Raising a lower bound for paired electrons, a few operators at a time: 8 electrons in 6 orbitals of the molecule CH₃ClFN (SMILES FNCCl) with its F–N bond stretched to 3.45 Å

The molecule CH₃ClFN (SMILES FNCCl), with its F–N bond stretched from 1.41 to 3.45 Å. Bond lengths in Å: N–C 1.44. We keep 8 electrons in 6 localized RHF/6-31G* orbitals, and freeze the other 34. Filled in the mean field: 1 = σ(F–N), 2 = σ(N–C), 3 = p(F), 4 = sp(N). Empty: 5 = σ*(F–N), 6 = σ*(N–C).

We keep only the states in which every orbital is empty or holds a pair (seniority zero), so that each orbital is a pseudospin. Let b_p remove the pair from orbital p, and n_p = b_p†b_p. Operators on different orbitals commute, b_p b_p = 0 and b_p b_p† = 1 − n_p. Then H = Σ ε_p n_p + Σ_(p<q) [V_pq n_p n_q + K_pq (b_p†b_q + b_q†b_p)], where ε is the energy of a pair, V the repulsion of two pairs and K the exchange integral. It is defined by these rounded values, in millihartree, and any others are zero.
ε1 = −5625, ε2 = −6340, ε3 = −5475, ε4 = −5902, ε5 = −5753, ε6 = −4091
V12 = 891, V13 = 2529, V14 = 965, V15 = 1022, V16 = 839, V23 = 571, V24 = 2048, V25 = 1918, V26 = 2365, V34 = 629, V35 = 1112, V36 = 553, V45 = 2077, V46 = 1890, V56 = 1754
K12 = 9, K13 = 34, K14 = 14, K15 = 186, K16 = 4, K24 = 30, K25 = 32, K26 = 165, K35 = 9, K45 = 66, K46 = 32, K56 = 23

E₀ is the lowest energy of this H for 4 pairs. Leaving out states can only raise the energy, so a lower bound for this H is not one for the whole active space. ⟨H⟩ is linear in the moments, the expectation values of normal-ordered products. As H is real, we can take the state to be real, so that a product and its adjoint have the same moment. Minimizing ⟨H⟩ over all values of the moments that meet a chosen set of necessary conditions is a semidefinite program, and gives a lower bound (the moment or sum-of-squares hierarchy, or bootstrap).

The conditions that we impose are:
- Products of occupations have the moments of some probability distribution over determinants with 4 pairs. Any other moment has the box bounds ±0.5.
- The square O†O has ⟨O†O⟩ ≥ 0 for every real combination O of the operators in a chosen basis, so that their moment matrix ⟨A†B⟩ is positive semidefinite. The basis can hold products of b, b† and n on up to two orbitals. The matrix has a block for each change in the number of pairs: b (with nb), b† (with nb†), b†b (with 1, n and nn), bb and b†b†. A moment enters the program when it first appears in H or in a condition, so a larger basis can bring new unknowns. So we test a candidate on the known part of its matrix, leaving out the operators whose products with it are new moments.

This H is small enough to diagonalize, so we do that first. To make a trial state, we take the main kets of the exact lowest state, and optimize and round their amplitudes. This trial state, which we don't normalize, gives an upper bound. Its kets list the orbitals that hold a pair.
ψ = 50|1 2 3 4⟩ − 14|2 3 4 5⟩ − 5|1 2 3 5⟩ − 4|1 3 4 6⟩ − |1 3 4 5⟩ + |3 4 5 6⟩
Its energy is U ≈ −15781.835, and its correlation energy, counted from its first ket, is 73. The orbitals hold 1.86, 1.99, 2.00, 1.98, 0.16 and 0.01 electrons. By the gap we mean U minus the lower bound, and by a gain or loss a rise or fall of the lower bound. We also use E₀ to judge our progress and decide when to stop.

We start with these operators in the basis:
Block b: b1, b2, b3, b4, b5, b6
The bound is then −15857.8.

At each step we look for single operators or small groups that would rule out the current minimizer, and shortlist them, mainly by cheap estimates that use ψ. We try each candidate by solving again, and keep the one that raises the bound most per operator. Those that we show or work through are picked afterwards: the winner, and a sample that favours large gains and violations. Choices are made before rounding, and ties or very near ties are broken arbitrarily. Gains, losses and computed bounds follow from the rounded gaps, so a very small gain or loss shows as zero. Moments, matrix entries, weights and other diagnostics are each rounded from unrounded values, so they can disagree in the last digits, or show as zero when small. Numbers are computed in floating point unless they are called proved. Proved bounds are rounded outwards, and the windows between them come from the printed numbers, as do percentages. By the minimizer we mean the optimal moments, taken near their analytic centre if they aren't unique.

The dual solution is a certificate: it writes ⟨H⟩ as the bound plus nonnegative terms, such as weighted squares. A term's slack is its value in ψ, so the slacks add up to the gap and show where the bound, or ψ, falls short. In a tight certificate, an operator's square can therefore have a large weight only if the operator nearly annihilates ψ. A certificate's split into squares isn't unique, so squares that we quote in different places can come from different splits.

Step 1. The gap is 76.0. We try 25 candidates, and show 8.
(a) The minimizer has ⟨b1†b3⟩ = −0.5 (0.00 in ψ; coefficient 68 in ⟨H⟩, counting every term with this moment), ⟨n1⟩ = 0.99, ⟨n3⟩ = 1 and ⟨n1n3⟩ = 0.99. For O = b1 − 0.9 n3b1 + 0.4 b3,
⟨O†O⟩ = ⟨n1⟩ + 0.81⟨n1n3⟩ + 0.16⟨n3⟩ − 1.8⟨n1n3⟩ + 0.8⟨b1†b3⟩ = 0.99 + 0.80 + 0.16 − 1.78 − 0.40 = −0.23, against 0.17 in ψ.
Adding n3b1 would bring in 4 new moments. It gains 27.7.
(b) For O = b3†b1 − 0.5 n1 + 0.8,
⟨O†O⟩ = [⟨n1⟩ − ⟨n1n3⟩] + 0.25⟨n1⟩ + 0.64 + 1.6⟨b1†b3⟩ − 0.8⟨n1⟩ = 0.00 + 0.25 + 0.64 − 0.80 − 0.79 = −0.70, against 0.13 in ψ.
Adding the constant, n1 and b3†b1 would constrain ⟨b1†b3⟩, whose box-bound term has slack 30. They gain 30.2.
Gains from other candidates: n2b3 → 0.1; n3b4 → 0.1; n4b1 → 2.1; b1†, b2† and b4† → 29.6; b1† and n1b3† → 30.2; n1b3† and n3b1† → 30.2.
We keep n3b1. To see why n3b1 and b1 go together, note that n3b1|1 2 3 4⟩ = b1|1 2 3 4⟩. So this ket of ψ is annihilated by n3b1 − b1. Its square averages to 0 in ψ, against 0.93 for n3b1 alone. The new certificate has n3b1 in the square of b1 − 0.99 n3b1 + 0.09 b3 + …, with weight 359.

In tables, O combines the new operators, and perhaps some already in the basis, so that its square has a negative average at the minimizer.

Step 2. The gap is 48.3. We try 27 candidates, and show 8.
Terms with most slack, taking at most one from each block: 44(0.5 + ⟨b2†b4⟩) has 22; 87⟨n2n3n4n5⟩ has 6; the square of b6 + 0.83 b5 + 0.25 n3b1 + 0.18 b2 + … with weight 257 has 6.
The minimizer has ⟨b2†b4⟩ = −0.5 (0.00 in ψ; coefficient 60 in ⟨H⟩), ⟨n3b1†b4⟩ = 0.5 (0.03 in ψ; coefficient 0 in ⟨H⟩), ⟨n3b1†b2⟩ = 0.35 (0.01 in ψ; coefficient 0 in ⟨H⟩), ⟨n2⟩ = 1, ⟨n3⟩ = 0.99, ⟨n4⟩ = 0.84 and ⟨n1n3⟩ = 0.99. For O = b2† + b4† − n3b1†,
⟨O†O⟩ = [1 − ⟨n2⟩] + [1 − ⟨n4⟩] + [⟨n3⟩ − ⟨n1n3⟩] + 2⟨b2†b4⟩ − 2⟨n3b1†b2⟩ − 2⟨n3b1†b4⟩ = 0.00 + 0.16 + 0.00 − 1.00 − 0.70 − 1.00 = −2.54, against 0.03 in ψ.
Adding b2†, b4† and n3b1† would constrain ⟨b2†b4⟩ and ⟨n3b1†b4⟩, whose box-bound terms have slack 22.2 + 5.1 = 27.3. They gain 30.8.
Other candidates:
add | O | ⟨O†O⟩ | in ψ | gain
n2, b2†b4, n2n4 | b2†b4 + 0.7 n2 − 0.5 n2n4 | −0.59 | 0.053 | 22.3
n1b4 | b4 − 0.9 n1b4 − 0.4 n3b1 | −0.23 | 0.21 | 6.4
n2b3 | b3 − n2b3 − 0.2 b2 | −0.037 | 0.046 | 0.0
n2b4 | b4 − 0.9 n2b4 + 0.4 b2 | −0.23 | 0.18 | 20.8
n4b2 | b2 − 0.9 n4b2 + 0.6 b4 | −0.13 | 0.38 | 5.6
b2†, n2b4† | b2† + 0.8 n2b4† | −0.70 | 0.015 | 22.3
n2b4†, n4b2† | n4b2† + 0.8 n2b4† | −0.70 | 0.015 | 22.3
We keep n2b4. Note that n2b4|1 2 3 4⟩ = b4|1 2 3 4⟩. So this ket of ψ is annihilated by n2b4 − b4. Its square averages to 0.007 in ψ, against 1.0 for n2b4 alone. The new certificate has n2b4 in the square of b4 − 0.98 n2b4 + 0.1 b2 − 0.03 n3b1, with weight 224.

If a square averages to −v at the minimizer, forcing it up to zero should raise the bound by about kv²/2, where k is its stiffness. A new operator often gains more than that, since it allows other squares too. One extra solve gives the stiffness of every square: 1/k = gᵀ(∇²Φ)⁻¹g, where g is the gradient of that average with respect to the independent moments, and Φ = −μ Σ log det is the interior-point solver's barrier, summed over the blocks and scalar inequalities, at the central path's point with μ = gap/200. These estimates can be a poor guide, so we leave them out at steps where box bounds account for much of the gap, and out of a step's table, or its set of worked examples, if that has an estimate far above the gap.

Step 3. The gap is 27.50. We try 29 candidates, and show 10.
(a) The minimizer has ⟨n2n3b1†b4⟩ = 0.5 (0.03 in ψ; coefficient 0 in ⟨H⟩), ⟨n2⟩ = 0.99, ⟨n3⟩ = 0.99, ⟨n1n2⟩ = 0.99 and ⟨n3n4⟩ = 0.83. For O = n2b1† − 0.9 n3b4†,
⟨O†O⟩ = [⟨n2⟩ − ⟨n1n2⟩] + 0.81[⟨n3⟩ − ⟨n3n4⟩] − 1.8⟨n2n3b1†b4⟩ = 0.00 + 0.13 − 0.90 = −0.77, against 0.033 in ψ.
Adding n2b1† and n3b4† would give the enlarged matrix the lowest eigenvalue −0.43, whose eigenvector's square has stiffness 410, which suggests a gain of 38, except that a gain can't exceed the gap. They gain 7.24.
(b) The minimizer has ⟨n1n5⟩ = 0.17 (0.01 in ψ), ⟨n3b1†b5⟩ = −0.41 (−0.26 in ψ; coefficient 0 in ⟨H⟩), ⟨n5⟩ = 0.17 and ⟨n1n3⟩ = 0.99. For O = b5 − 0.7 n1b5 + 0.4 n3b1,
⟨O†O⟩ = ⟨n5⟩ + 0.49⟨n1n5⟩ + 0.16⟨n1n3⟩ − 1.4⟨n1n5⟩ + 0.8⟨n3b1†b5⟩ = 0.170 + 0.083 + 0.158 − 0.238 − 0.328 = −0.155, against 0.016 in ψ.
Adding n1b5 would bring in 5 new moments, and give eigenvalue −0.10 and stiffness 4200, so we expect 21. It gains 10.56.
Gains from other candidates: n1 and b1†b5 → 10.16; n1b2 → 0.77; n1b3 → 2.31; n2b1 → 0.56; n3b2 → 0.27; n4b1 → 2.02; n5b1 → 1.82; n2b3† and n3b2† → 0.26.
We keep n1b5. The new certificate has n1b5 in the square of b5 − n1b5 + 0.79 n3b1 − 0.47 b1, with weight 80.

Step 4. The gap is 16.94. We try 27 candidates, and show 9.
Terms with most slack: the square of b6 + 0.9 b5 + 0.84 b4 − 0.72 n2b4 + … with weight 241 has 5.9; 8.9(0.5 − ⟨n3b1†b4⟩) has 4.2.
The minimizer has ⟨b1†b2⟩ = −0.5 (0.01 in ψ; coefficient 18 in ⟨H⟩), ⟨n1⟩ = 0.91, ⟨n2⟩ = 0.99 and ⟨n1n2⟩ = 0.902. For O = b2 − 0.9 n1b2 + 0.5 b1,
⟨O†O⟩ = ⟨n2⟩ + 0.81⟨n1n2⟩ + 0.25⟨n1⟩ − 1.8⟨n1n2⟩ + ⟨b1†b2⟩ = 0.990 + 0.731 + 0.228 − 1.624 − 0.500 = −0.175, against 0.32 in ψ.
Adding n1b2 would bring in the new moments ⟨n1b2†b3⟩, ⟨n1b2†b4⟩ and ⟨n1b2†b6⟩. It gains 0.24. The new minimizer satisfies this square mainly by moving ⟨b1†b2⟩ from −0.5 to −0.17.
Other candidates:
add | O | ⟨O†O⟩ | in ψ | gain
b1†b3, b4†b3 | b4†b3 − 0.9 b1†b3 | −0.82 | 0.021 | 4.53
n1b4, n3b4, n4b1 | b1 − 0.9 n3b4 − 0.8 n4b1 + 0.7 n1b4 | −0.74 | 0.095 | 5.06
n3b2 | b2 − 0.9 n3b2 − 0.4 b3 | −0.23 | 0.17 | 0.27
n4b1 | n3b1 − 0.9 n4b1 − 0.5 b4 | −0.23 | 0.24 | 4.20
n4b5 | b5 − 0.8 n4b5 + 0.2 b4 | −0.050 | 0.015 | 4.60
n3b1†, n3b4† | n3b4† − 0.9 n3b1† | −0.82 | 0.021 | 4.53
n4b1†, n3b4† | n3b4† − 0.9 n4b1† | −0.82 | 0.021 | 4.53
b1†b4†, b1†b5† | b1†b4† + b1†b5† | −0.33 | 0 | 4.71
We keep n4b5. The new certificate has n4b5 in the square of b5 − n4b5 + 0.14 b4 − 0.06 n1b5 + …, with weight 131.

Step 5. The gap is 12.34. We try 31 candidates.
The off-diagonal moments that lower the minimizer's energy most, relative to ψ, are ⟨b2†b6⟩ = −0.100 (−0.078 in ψ; coefficient 330 in ⟨H⟩), ⟨b4†b5⟩ = −0.14 (−0.09 in ψ; coefficient 132 in ⟨H⟩), ⟨b1†b2⟩ = −0.25 (0.01 in ψ; coefficient 18 in ⟨H⟩) and ⟨b2†b4⟩ = −0.07 (0.00 in ψ; coefficient 60 in ⟨H⟩).
As a check, we then solve for each operator not yet in block b, with these gains: n1b2 → 0.02; n1b3 → 1.02; n1b4 → 0.17; n1b6 → 0.00; n2b1 → 0.56; n2b3 → 0.12; n2b5 → 0.00; n2b6 → 0.26; n3b2 → 0.19; n3b4 → 0.48; n3b5 → 0.45; n3b6 → 0.02; n4b1 → 0.15; n4b2 → 1.69; n4b3 → 0.46; n4b6 → 0.43; n5b1 → 0.09; n5b2 → 0.00; n5b3 → 0.00; n5b4 → 0.17; n5b6 → 0.33; n6b1 → 0.01; n6b2 → 0.05; n6b3 → 0.00; n6b4 → 1.10; n6b5 → 0.00.
The best of these is also the best of our candidates. We keep n4b2. The new certificate has n4b2 in the square of n2b4 − b4 − 0.08 b2 + 0.08 n4b2 + …, with weight 298.

Step 6. The gap is 10.65. We try 31 candidates, and show 9.
Terms with most slack: the square of b6 + 0.93 b5 + 0.29 b4 + 0.23 n3b1 + … with weight 427 has 4.3.
The minimizer has ⟨n2n5⟩ = 0.09134 (0.081 in ψ), ⟨n2⟩ = 1.00, ⟨n5⟩ = 0.09149, ⟨n1n5⟩ = 0.0167, ⟨b2†b5⟩ = 0.0221, ⟨n1n2n5⟩ = 0.0167 and ⟨n1b2†b5⟩ = −0.062. For O = b5 − n2b5 − 0.1 n1b5 − 0.03 b2,
⟨O†O⟩ = ⟨n5⟩ + ⟨n2n5⟩ + 0.01⟨n1n5⟩ + 0.0009⟨n2⟩ − 2⟨n2n5⟩ − 0.2⟨n1n5⟩ − 0.06⟨b2†b5⟩ + 0.2⟨n1n2n5⟩ + 0.006⟨n1b2†b5⟩ = 0.18390 (diagonal) − 0.18438 (cross terms) = −0.00048, against 0.0026 in ψ.
Adding n2b5 would bring in 4 new moments, and give eigenvalue −0.00089 and stiffness 10000, so we expect less than 0.01. It gains 0.00.
Other candidates:
add | lowest eigenvector of the enlarged matrix | eigenvalue −v | eigenvector's square in ψ | k | kv²/2 | gain
n2, b2†b6 | b2†b6 + 0.1 n2 | −0.010 | 0.0005 | 71000 | 3.6 | 2.26
n1b3 | 0.6 b1 − 0.5 n3b1 + 0.4 b5 − 0.3 n1b3 + … | −0.013 | 0.0094 | 4200 | 0.35 | 1.04
n2b6 | 0.8 b6 − 0.5 n2b6 + 0.07 b2 + … | −0.0061 | 0.00040 | 180000 | 3.3 | 2.26
n4b6 | 0.8 n4b6 + 0.5 b6 + 0.08 n4b2 + 0.06 b2 + … | −0.016 | 0.0009 | 28000 | 3.6 | 2.22
n5b4 | 0.6 b5 − 0.6 n4b5 + 0.5 n1b5 − 0.2 n5b4 + … | −0.0013 | 0.0027 | 310000 | 0.26 | 0.20
b2†, b3†, b4† | 0.7 b3† − 0.5 b2† − 0.5 b4† | −0.69 | 0.005 | 6.3 | 1.5 | 0.77
n4b2†, n4b6† | n4b2† + 0.1 n4b6† | −0.010 | 0.0008 | 75000 | 3.8 | 2.22
b2b4, b4b6 | b4b6 + 0.1 b2b4 | −0.010 | 0.0004 | 73000 | 3.7 | 2.22
We keep n2b6.

Step 7. The gap is 8.39. We try 29 candidates, and show 8.
Off the diagonal, the energy is lowered most by ⟨b4†b5⟩ = −0.13 (−0.09 in ψ; coefficient 132 in ⟨H⟩), ⟨b1†b3⟩ = −0.04 (0.00 in ψ; coefficient 68 in ⟨H⟩) and ⟨b2†b6⟩ = −0.086 (−0.078 in ψ; coefficient 330 in ⟨H⟩).
add | eigenvector | −v | in ψ | k | kv²/2 | gain
n1b3 | 0.6 b1 − 0.5 n3b1 + 0.3 b3 − 0.3 n1b3 + … | −0.010 | 0.0081 | 6700 | 0.34 | 1.32
n2b3 | 0.7 b3 − 0.6 n2b3 − 0.2 n4b2 − 0.2 b2 + … | −0.13 | 0.14 | 17 | 0.14 | 0.17
n3b2 | 0.7 n3b2 − 0.4 b2 + 0.4 b3 − 0.4 n4b2 + … | −0.19 | 0.23 | 10 | 0.18 | 0.26
n3b5 | 0.7 n3b5 − 0.6 b5 + 0.3 n3b1 − 0.3 b1 + … | −0.0039 | 0.0070 | 21000 | 0.16 | 0.59
n4b3 | 0.7 b3 − 0.6 n4b3 − 0.2 n2b4 − 0.2 b4 + … | −0.12 | 0.14 | 32 | 0.23 | 0.26
n5b6 | 0.6 b6 − 0.5 n5b6 − 0.4 n1b5 − 0.2 n4b5 + … | −0.0019 | 0.0020 | 480000 | 0.87 | 0.52
b2†, b3†, b4† | 0.7 b3† − 0.5 b2† − 0.5 b4† | −0.71 | 0.005 | 7.2 | 1.8 | 0.87
n2b3†, n3b2† | 0.7 n2b3† − 0.7 n3b2† | −0.50 | 0.003 | 4.1 | 0.51 | 0.21
We keep n1b3.

Step 8. The gap is 7.07. We try 26 candidates, and show 7.
Terms with most slack: the square of b5 + 0.64 b6 + 0.27 b1 − 0.18 n1b5 + … with weight 571 has 3.3.
(a) The minimizer has ⟨n1b3†b4⟩ = 0.5 (0.00 in ψ; coefficient 0 in ⟨H⟩), ⟨n4⟩ = 0.98, ⟨n1n3⟩ = 0.92 and ⟨n3n4⟩ = 0.98. For O = b4 − 0.9 n3b4 − 0.5 n1b3,
⟨O†O⟩ = ⟨n4⟩ + 0.81⟨n3n4⟩ + 0.25⟨n1n3⟩ − 1.8⟨n3n4⟩ − ⟨n1b3†b4⟩ = 0.98 + 0.79 + 0.23 − 1.76 − 0.50 = −0.26, against 0.24 in ψ.
Adding n3b4 would bring in 5 new moments, and give eigenvalue −0.21 and stiffness 42, so we expect 0.93. It gains 1.00.
(b) The minimizer has ⟨n1b3†b5⟩ = −0.095 (0.00 in ψ; coefficient 0 in ⟨H⟩), ⟨n3n5⟩ = 0.0932 (0.081 in ψ) and ⟨n5⟩ = 0.094. For O = b5 − n3b5 + 0.1 n1b3,
⟨O†O⟩ = ⟨n5⟩ + ⟨n3n5⟩ + 0.01⟨n1n3⟩ − 2⟨n3n5⟩ + 0.2⟨n1b3†b5⟩ = 0.0940 + 0.0932 + 0.0092 − 0.1864 − 0.0190 = −0.0090, against 0.0093 in ψ.
Adding n3b5 would bring in 6 new moments, and give eigenvalue −0.0076 and stiffness 16000, so we expect 0.46. It gains 1.12.
Gains from other candidates: n1b2 → 0.33; n4b3 → 0.94; b3† and n1b4† → 1.01; n1b4† and n4b3† → 1.01; n2b3† and n3b2† → 0.40.
We keep n3b5.

Step 9. The gap is 5.95. We try 27 candidates, and show 13.
(a) The minimizer has ⟨b2†b3⟩ = 0.5 (0.00 in ψ; coefficient 0 in ⟨H⟩), ⟨n2⟩ = 0.99 and ⟨n2n3⟩ = 0.99. For O = b2† − n2b3†,
⟨O†O⟩ = [1 − ⟨n2⟩] + [⟨n2⟩ − ⟨n2n3⟩] − 2⟨b2†b3⟩ = 0.01 + 0.00 − 1.00 = −0.99, against 0.01 in ψ.
Adding b2† and n2b3† would give eigenvalue −0.50 and stiffness 3.1, so we expect 0.39. They gain 0.21.
(b) The minimizer has ⟨n5n6⟩ = 0.00789 (0.000 in ψ), ⟨n1b5†b6⟩ = 0.0054 (0.001 in ψ; coefficient 0 in ⟨H⟩), ⟨n6⟩ = 0.0079 and ⟨n1n5⟩ = 0.016. For O = b6 − 0.9 n5b6 − 0.3 n1b5,
⟨O†O⟩ = ⟨n6⟩ + 0.81⟨n5n6⟩ + 0.09⟨n1n5⟩ − 1.8⟨n5n6⟩ − 0.6⟨n1b5†b6⟩ = 0.00790 + 0.00639 + 0.00144 − 0.01420 − 0.00324 = −0.00171, against 0.0058 in ψ.
Adding n5b6 would bring in 8 new moments, and give eigenvalue −0.0016 and stiffness 290000, so we expect 0.37. It gains 0.51.
(c) The minimizer has ⟨n1b3†b4⟩ = 0.083 (0.00 in ψ; coefficient 0 in ⟨H⟩), ⟨n4⟩ = 0.9846 (0.991 in ψ), ⟨n1n3⟩ = 0.92 and ⟨n3n4⟩ = 0.9835. For O = b4 − n3b4 − 0.1 n1b3,
⟨O†O⟩ = ⟨n4⟩ + ⟨n3n4⟩ + 0.01⟨n1n3⟩ − 2⟨n3n4⟩ − 0.2⟨n1b3†b4⟩ = 0.9846 + 0.9835 + 0.0092 − 1.9670 − 0.0166 = −0.0063, against 0.0093 in ψ.
Adding n3b4 would bring in 4 new moments, and give eigenvalue −0.021 and stiffness 56, so we expect 0.01. It gains 0.03. The new minimizer satisfies this square mainly by moving ⟨n1b3†b4⟩ from 0.083 to 0.005.
Gains from other candidates: b2†b4 and b3†b4 → 0.20; n1b2 → 0.15; n1b6 → 0.15; n2b1 → 0.01; n5b4 → 0.25; n6b4 → 0.17; b3† and n3b2† → 0.21; n2b3† and n3b2† → 0.21; n2b3† and n4b2† → 0.20; b2†b3† and b2†b6† → 0.22.
We keep n5b6. The new certificate has n5b6 in the square of n2b6 − 0.85 n5b6 + 0.83 b6 − 0.83 n1b5 + …, with weight 161.

Step 10. The gap is 5.44. We try 28 candidates, and show 9.
Off the diagonal, the energy is lowered most by ⟨b4†b5⟩ = −0.118 (−0.091 in ψ; coefficient 132 in ⟨H⟩), ⟨b1†b5⟩ = −0.264 (−0.257 in ψ; coefficient 372 in ⟨H⟩) and ⟨b2†b6⟩ = −0.085 (−0.078 in ψ; coefficient 330 in ⟨H⟩).
add | eigenvector | −v | in ψ | k | kv²/2 | gain
n1b2 | 0.5 n1b2 + 0.5 b3 − 0.5 n1b3 − 0.3 n4b2 + … | −0.068 | 0.050 | 13 | 0.03 | 0.46
n2b3 | 0.7 n2b3 − 0.6 b3 + 0.2 n4b2 + 0.2 b2 + … | −0.13 | 0.14 | 11 | 0.09 | 0.16
n5b2 | 0.6 b6 + 0.6 n5b6 + 0.5 n5b2 + 0.07 n4b2 + … | −0.057 | 0.021 | 260 | 0.42 | 0.53
b2†, b3† | 0.7 b3† − 0.7 b2† | −0.49 | 0.003 | 3.1 | 0.37 | 0.15
b2†, n2b3† | 0.7 n2b3† − 0.7 b2† | −0.49 | 0.003 | 3.1 | 0.37 | 0.15
n2b3†, n3b2† | 0.7 n2b3† − 0.7 n3b2† | −0.49 | 0.003 | 3.1 | 0.37 | 0.15
n2b3†, n4b2† | 0.7 n2b3† − 0.7 n4b2† | −0.50 | 0.003 | 2.8 | 0.35 | 0.14
b2b5, b5b6 | 0.9 b5b6 + 0.5 b2b5 | −0.034 | 0.016 | 630 | 0.36 | 0.38
b2†b3†, b2†b6† | 0.7 b2†b6† + 0.7 b2†b3† | −0.042 | 0.0002 | 400 | 0.35 | 0.15
We keep n5b2.

Steps 11 to 18, showing only what we keep:
step | gap | add | O | ⟨O†O⟩ | in ψ | gain
11 | 4.91 | n4b1 | n4b5 + 0.8 n3b5 + 0.54 n4b1 + 0.1 n2b4 + 0.1 n4b2 | −0.0034 | 0.0074 | 0.33
12 | 4.58 | n3b2 | b2 − 0.9 n3b2 − 0.5 n1b3 | −0.25 | 0.24 | 0.38
13 | 4.20 | n1b2 | b2 − 0.9 n1b2 − 0.5 n4b1 | −0.18 | 0.31 | 0.74
14 | 3.46 | b1†b3, b4†b3, b5†b3 | b1†b3 + b4†b3 + 0.4 b5†b3 | −0.11 | <0.001 | 1.07
15 | 2.393 | b2†b3 | b1†b3 + 0.9 b2†b3 + 0.3 b5†b3 | −0.048 | 0.0050 | 0.440
16 | 1.953 | b6†b3 | b2†b3 − 0.1 b1†b3 + 0.08 b6†b3 | −0.00058 | 0.00013 | 0.358
17 | 1.595 | n3b4 | n2b4 − n3b4 − 0.6 b3 + 0.5 n1b3 | −0.070 | 0.042 | 0.577
18 | 1.018 | 1, n3 | b4†b3 + 0.75 n3 − 0.4 b1†b3 − 0.8 | −0.018 | 0.0027 | 0.349

With 21 operators added, the bound is −15782.504 and the gap is 0.669. We stop here, because little is left to gain in this way.

Gains from completing one block: b†b → 0.062; b → 0.056; b† → 0.062; bb → 0.011; b†b† → 0.061.
Putting every allowed operator into the basis would leave a gap of 0.607.

To see which of the first 17 choices still matter, we take each out of the final basis in turn:
operators | gain when added | loss if removed now
n3b1 | 27.7 | 0.084
n2b4 | 20.8 | 0.072
n1b5 | 10.56 | 0.001
n4b5 | 4.60 | 0.022
n4b2 | 1.69 | 0.002
n2b6 | 2.26 | 0.080
n1b3 | 1.32 | 0.000
n3b5 | 1.12 | 0.241
n5b6 | 0.51 | 0.722
n5b2 | 0.53 | 0.639
n4b1 | 0.33 | 0.001
n3b2 | 0.38 | 0.976
n1b2 | 0.74 | 0.002
b1†b3, b4†b3, b5†b3 | 1.07 | 2.74
b2†b3 | 0.440 | 1.068
b6†b3 | 0.358 | 0.535
n3b4 | 0.577 | 0.374

A cheaper search takes the candidate with the highest score per operator at each step, without trying the others. Let −v be the lowest eigenvalue that the candidate's block would have at the minimizer, and s the average in ψ of that eigenvector's square. From the same start, each score picks up to 13 operators, and stops sooner if it finds no candidate that fits. These are its picks, and the gap after each:
By the violation v: b1†, b2† and b4† → 46.4; b3† → 13.82; b5† → 5.57; b6† → 1.570; n6b4† → 1.527; n6b1† → 1.455; n6b5† → 0.824; n6b2† → 0.655; n6b1, n6b2 and n6b5 → 0.638.
By the relative violation v/(v + s): n2b6 → 74.9; n1b5 → 65.9; n4b5 → 61.8; n5b1 → 61.6; n4b1 → 61.5; n1b4 → 61.3; n5b4 → 61.3; n4b2 → 42.9; n2b4 → 37.5; n6b4 → 37.3; n6b2 → 37.1; n5b6 → 36.3; n1b6 → 35.9.
By their product v²/(v + s): b1†, b2† and b4† → 46.4; b3† → 13.82; b5† → 5.57; b6† → 1.570; n6b4† → 1.527; n6b1† → 1.455; n6b5† → 0.824; n6b2† → 0.655; n6b1, n6b2 and n6b5 → 0.638.
The search above left 3.46 after 13 operators.

The sum-of-squares certificate for the conditions that we chose, rounded to rational numbers and verified in exact arithmetic, proves E₀ ≥ −15782.504. These are some of its main squares:
weight | operator | slack
1326 | b2†b3 + 0.08 b6†b3 + … | 0.11
757 | b5 − 0.92 n3b5 + 0.25 b1 − 0.24 n3b1 + … | 0.003
707 | b6 + 0.23 b2 − 0.21 n5b6 − 0.15 n3b2 + … | 0.21
644 | b1†b3 + 0.28 b5†b3 − 0.05 n3 + 0.05 + … | 0.01
578 | n2b6 + 0.2 n3b2 − 0.19 b2 − 0.09 n5b6 + … | 0.12
33 | b2 − 0.75 n3b2 + 0.52 b4 − 0.49 n3b4 + … | 0.0004
Note that b2†b3|1 3 4 6⟩ = b6†b3|1 2 3 4⟩. These kets have amplitudes −4 and 50 in ψ, so they cancel in b2†b3 + 0.08 b6†b3. Its square averages to 0.00043 in ψ, against 0.0066 for b2†b3 alone.
Note that b5|2 3 4 5⟩ = b1|1 2 3 4⟩. These kets have amplitudes −14 and 50 in ψ, so they cancel in b5 + 0.28 b1. Its square averages to 0.010 in ψ, against 0.081 for b5 alone.
Note that b1†b3|2 3 4 5⟩ = b5†b3|1 2 3 4⟩. These kets have amplitudes −14 and 50 in ψ, so they cancel in b1†b3 + 0.28 b5†b3. Its square averages to 0.00001 in ψ, against 0.072 for b1†b3 alone.

With the trial state, we have proved −15782.504 ≤ E₀ ≤ −15781.834, a window of 0.670, or 0.92% of ψ's correlation energy. Our earlier diagonalization gave E₀ ≈ −15782.442, so the lower bound is off by 0.062 and the upper by 0.608.